Sum-rule bounds on the polarizability of AsH₂⁺

AsH₂⁺ lies in the yz plane, with z pointing from As along the bisector of its two equal bonds. It has As–H = 1.54 Å and ∠HAsH = 91°. Ĥ is the Coulomb Hamiltonian of 6 electrons (28 more are frozen) in 6 orbitals: 8a₁² 4b₂² 9a₁² of Hartree–Fock (RHF) in aug-cc-pVDZ, and the 3 virtual combinations spanning their coupled response to an electric field along z. Its rounded integrals define a finite-basis problem, not the continuum one. Energies are in Eh, with totals counted from E(RHF) = −2234.984 Eh. The Fock levels are 8a₁ −1.095 (75% on As), 4b₂ −0.776 (52% on H), 9a₁ −0.696 (79% on As), v₁ −0.097, v₂ −0.040 and v₃ 0.198. Percentages are uncertified weights of orbitals on sets of like atoms and, below, of vectors in excitations i → a of the RHF determinant (only the largest are listed).

ψ is the lowest of 95 ¹A₁ states (in C₂v). An excited state n, at ω above it, has strength s = |⟨n|Z|ψ⟩|², where Z sums the electrons' coordinates. Bound α_zz = 2Σs/ω in atomic units, from the sums m_k = Σsωᵏ, which are expectation values in ψ, and a sharp floor under ω. Bounds are rounded outwards. Widths are taken from the printed bounds; other table entries, intermediate steps and diagnostics use unrounded values.

Z takes ψ into 94 excited ¹A₁ states, as 62% 9a₁ → v₂ and 33% 4b₂ → v₁. The lowest (64% 9a₁ → v₂) has ω ≥ Δ = 0.399. Both ψ and Δ come from an untimed diagonalization, and are then verified. The sums are m₀ = 5.73333, m₁ = 2.70016, m₂ = 1.29317 and m₃ = 0.642880. Putting every ω at Δ gives Unsöld's α_zz ≤ 2m₀/Δ = 11.467/0.399 ≈ 28.8. The mean is a₁ = m₁/m₀ = 0.47096, so by convexity α_zz ≥ 11.467/0.47096 ≈ 24.34. With the variance b₁² = m₂/m₀ − a₁² ≈ 0.00375, the worst case is a 2×2 matrix with elements a₁, b₁ and a* that has one level at Δ. That needs a* = 0.399 + 0.00375/(0.47096 − 0.399) ≈ 0.4511, so α_zz ≤ 11.467/(0.47096 − 0.00375/0.4511) ≈ 24.79. From m₃ the true element is a₂ ≈ 1.103, and 11.467/(0.47096 − 0.00375/1.103) > 24.524 is a lower bound again. In general the sums through m_2k fix k Lanczos steps, and α_zz = 2m₀/(a₁ − b₁²/(a₂ − b₂²/…)). As the derivatives of 1/ω alternate in sign, this is too low when cut off after a_k (Gauss), and too high when closed by the a* that puts a pole at Δ (Radau):
k | a_k | b_k | a* | α_zz ≥ | ≤ | width/middle
1 | 0.4710 | 0.06124 | 0.4511 | 24.34 | 24.79 | 1.8%
2 | 1.103 | 0.5870 | 0.9274 | 24.524 | 24.616 | 0.37%
3 | 1.512 | 0.5409 | 0.8997 | 24.571 | 24.589 | 0.073%
4 | 1.622 | 0.7680 | 1.216 | 24.5793 | 24.5839 | 0.019%

The 4 steps take 0.4 ms. At k = 2, Gauss puts the rounded strengths 5.681 at 0.465 and 0.052 at 1.109, and Radau 1.404 at 0.399, 4.320 at 0.492 and 0.010 at 1.611. The uncertified spectrum's main lines are 0.639 at 0.399 (64% 9a₁ → v₂), 4.93 at 0.471 (64% 4b₂ → v₁) and 0.0625 at 0.630 (80% 9a₁ → v₃). Radau's pole at Δ gives 29% of its bound, and the real level 13% of α_zz. The upper side has 36% of the unrounded slack. The oscillator strengths sum to 2m₁ = 5.40, against 6 active electrons.

For comparison, coupled Hartree–Fock with all electrons and all of aug-cc-pVDZ gives α_zz = 24.1 (uncertified). At a frequency ν < 0.399, 2/ω becomes 1/(ω − ν) + 1/(ω + ν). At k = 4, the ν² coefficient of α_zz lies in [114.92, 115.29], and α_zz(ν) in:
ν | k = 1 | k = 2 | k = 4
0.12 | [26.03, 26.70] | [26.26, 26.43] | [26.355, 26.368]
0.24 | [32.8, 35.1] | [33.39, 34.10] | [33.69, 33.80]
0.36 | [58.5, 89.1] | [61.0, 75.7] | [63.8, 68.8]

Changing ∠HAsH from 91°, with new orbitals:
∠HAsH | Δ | m₀ | a₁ | b₁ | α_zz at k = 1 | at k = 4
120° | 0.400 | 5.383 | 0.4856 | 0.0987 | [22.17, 23.08] | [22.8873, 22.8924]
140° | 0.381 | 5.328 | 0.4849 | 0.113 | [21.9, 23.2] | [22.9819, 22.9889]

So α_zz is lower at 120° than at any other value shown.